Two strictly correlated electrons in a row of two Gaussian dots

On a continuous line, the density ρ is a sum of normalized peaks, with weights 0.9 for exp(−x²) and 1.1 for exp(−0.25(x − 3)²). Pairs at distance d repel with w = 1/d. V is the least mean repulsion of any plan, a joint distribution of the two positions with density ρ.

Bounds on the repulsion are rounded outwards (lower ones down, upper ones up). Gaps come from the printed numbers.

Let N(x) be the mean number to the left of x. For falling, convex w, Seidl's plan is optimal (Colombo, De Pascale and Di Marino): draw t uniformly from (0, 1), and put the electrons where N(x) = t and t + 1. It keeps the count in every interval as steady as whole numbers allow. Here the electrons' territories meet at x = 1.31.

To bound its energy, cut t into K equal slices. Since w is convex, a pair's mean repulsion in a slice is at least w at its mean distance (Jensen), and at most the chord of w there, drawn across all distances that the positions' ranges allow (w at the least, if they are unbounded). For K = 5, with the chords from unrounded positions:
t | ranges of the positions | mean positions | repulsion ≥ | ≤
0 to 0.2 | −∞ to −0.56, 1.31 to 2.15 | −0.96, 1.74 | 0.370 | 0.534
0.2 to 0.4 | −0.56 to −0.13, 2.15 to 2.84 | −0.332, 2.503 | 0.352 | 0.367
0.4 to 0.6 | −0.13 to 0.24, 2.84 to 3.49 | 0.06, 3.16 | 0.322 | 0.332
0.6 to 0.8 | 0.24 to 0.67, 3.49 to 4.28 | 0.45, 3.87 | 0.292 | 0.303
0.8 to 1 | 0.67 to 1.31, 4.28 to ∞ | 0.96, 5.05 | 0.244 | 0.337

Averaging over the slices, with the last upper bound standing for V in gap/V:
K | V ≥ | V ≤ | gap/V | time
1 | 0.309 | no bound | – | <0.01 s
2 | 0.314 | 0.669 | 112% | <0.01 s
5 | 0.3160 | 0.3746 | 18% | 0.01 s
20 | 0.3170 | 0.3227 | 1.8% | 0.04 s
100 | 0.31723 | 0.31776 | 0.17% | 0.2 s
500 | 0.317255 | 0.317320 | 0.020% | 0.9 s

The dual certificate is the Kantorovich potential u, whose slope at x is the leftward force from the other electron when one is at x. With u(−∞) = 0, uncertified and from unrounded positions:
x | ρ | N(x) | the other | u′ | u
−1.5 | 0.055 | 0.016 | 1.4 | 0.120 | 0.354
−1 | 0.19 | 0.073 | 1.6 | 0.145 | 0.421
−0.5 | 0.41 | 0.223 | 2.2 | 0.134 | 0.492
0 | 0.54 | 0.469 | 3.1 | 0.107 | 0.552
0.5 | 0.46 | 0.727 | 4.0 | 0.084 | 0.600
1 | 0.30 | 0.916 | 5.0 | 0.062 | 0.636
1.5 | 0.23 | 1.044 | −1.2 | −0.138 | 0.630
2 | 0.25 | 1.162 | −0.7 | −0.141 | 0.558
2.5 | 0.29 | 1.298 | −0.3 | −0.125 | 0.491
3 | 0.31 | 1.450 | 0.0 | −0.109 | 0.433
3.5 | 0.29 | 1.602 | 0.2 | −0.095 | 0.382
4 | 0.24 | 1.736 | 0.5 | −0.083 | 0.338
4.5 | 0.18 | 1.841 | 0.8 | −0.072 | 0.299
5 | 0.11 | 1.913 | 1.0 | −0.062 | 0.266
5.5 | 0.065 | 1.958 | 1.1 | −0.053 | 0.237
6 | 0.033 | 1.981 | 1.2 | −0.044 | 0.213

Moving the peaks, with their shapes fixed (K = 200):
centres | V ≥ | V ≤
0, 1.5 | 0.48877 | 0.48914
0, 2.25 | 0.39499 | 0.39528
0, 4.5 | 0.22047 | 0.22062
0, 6 | 0.17008 | 0.17021